The mean radius and kinetic energy of an electron screened by a frozen 1s cloud, for l = 0

One particle moves in the 3D continuum with H = −½∇² + V, where V = −9/r + (−1/r − 10) exp(−20r). Its lowest state with angular momentum l = 0 is ψ, with energy E₀. Enclose the mean radius ⟨r⟩ and the kinetic energy ⟨T⟩, using trial functions that are exp(−κr) times a polynomial of n terms. Bounds are rounded outwards. Widths are taken from the printed bounds; other table entries, intermediate steps and diagnostics use unrounded values.

The bound τ is rounded up, except where it multiplies another number. The table's energies E and the margin after “within” are rounded up too.

The cloud's potential is positive, so V ≥ −10/r, and the second l = 0 level is at least that Coulomb problem's, β = −25/2.

Take the radial trial function φ = (1 + r/8)g, with g = exp(−10r). Averages over the density g²r² are [rᵏ exp(−μr)] = 4000(k + 2)!/(20 + μ)^(k + 3). Hφ = hg, with h = 7/(8r) − 389/8 − 25r/4 + (−1/r − 81/8 − 5r/4) exp(−20r). The squared norm is 1 + 3/80 + 3/6400 = 6643/6400, while [(1 + r/8)h] = 35/4 − 3105/64 − 2367/1280 − 3/128 − 5/2 − 41/32 − 483/20480 − 3/20480 = −465339/10240 ≈ −45.4433 and [h²] = 165193561/82944 ≈ 1991.63. So E ≈ −43.781, which before rounding leaves the variance σ² ≈ 2.0023. By Temple and Eckart, φ's angle to ψ has tan θ ≤ τ = σ/(β − E) = 1.4150/31.281 ≈ 0.04524.

A small angle alone does not bound an unbounded A. But expanding ⟨ψ|A|φ⟩ about either state shows that their means differ by at most τ(Δ + Δ_ψ), where Δ and Δ_ψ are the standard deviations of A in φ and ψ. For A = r, φ has ⟨A⟩ = 4035/26572 ≈ 0.1519 and ⟨A²⟩ = 1167/37960, so Δ = 0.08766. The gap limits ψ's spread: Aψ's excited part has the energy ½⟨A′²⟩, so Δ_ψ² ≤ ⟨A′²⟩/(2(β − E)) ≤ 0.1265². So ⟨A⟩ ≤ 0.1519 + 0.04524×(0.08766 + 0.1265) ≈ 0.1616. From below, A ≥ 0 is enough (Weinhold): ⟨A⟩ ≥ ⟨ψ|A|φ⟩²/0.1519 ≥ (0.1519 − 0.04524×0.08766)²/(0.1519(1 + τ²)) ≈ 0.1437.

Take A = T. For l = 0, the kinetic energy T obeys T/2 − 10/r ≥ −100, so T ≤ 2(H + 100). The error δ = φ − ψ cos θ has ‖δ‖² ≤ τ²/(1 + τ²) = 0.002043 and, by Temple, ⟨δ|H − E₀|δ⟩ = E − E₀ ≤ σ²/(β − E) = 0.06402. So ⟨δ|T|δ⟩ ≤ 2(0.0640 + 0.00204×56.22) ≈ 0.358. In φ, ⟨A⟩ = 324050/6643 ≈ 48.78, and since √⟨A⟩ is a norm, cos θ √⟨A⟩ in ψ is within 0.599 of 6.984. That gives [40.7, 57.7].

Each row takes the round κ with the least τ, in a range set by a numerical estimate of ⟨r⟩, with round coefficients up to n = 2 and Ritz vectors beyond, all evaluated in exact rationals. The times leave out the search:
n | κ | ms | E | σ | τ | ⟨r⟩ in φ | in ψ | ⟨T⟩ in φ | in ψ
1 | 10 | 0.6 | −43.7500 | 1.88 | 0.0602 | 0.1500 | [0.139, 0.163] | 50.00 | [39.3, 62.1]
2 | 10 | 1 | −43.7809 | 1.42 | 0.0453 | 0.1519 | [0.143, 0.162] | 48.78 | [40.7, 57.7]
3 | 11 | 2 | −43.8077 | 0.0771 | 0.00247 | 0.15609 | [0.15564, 0.15663] | 46.80 | [46.35, 47.25]
4 | no smaller τ found | – | – | – | – | – | – | – | –
6 | 13 | 6 | −43.8078 | 0.0251 | 0.000802 | 0.15610 | [0.15595, 0.15628] | 46.80 | [46.65, 46.95]
8 | 14 | 9 | −43.8078 | 0.00406 | 0.000130 | 0.156101 | [0.156077, 0.156130] | 46.801 | [46.777, 46.825]
12 | 15 | 17 | −43.8078 | 8.73×10⁻⁵ | 2.79×10⁻⁶ | 0.1561013 | [0.1561007, 0.1561019] | 46.8015 | [46.8009, 46.8020]

The last intervals are 0.00077% and 0.0024% of their middles wide. Finite differences (uncertified) give ⟨r⟩ = 0.1561 and ⟨T⟩ = 46.80, and the rest of the spectrum from −10.4, so β keeps 94% of the gap. The worked φ's true tan θ is 0.025, against 0.046. For ⟨r⟩, the true Δ_ψ is 0.0910, against the last row's bound of 0.127.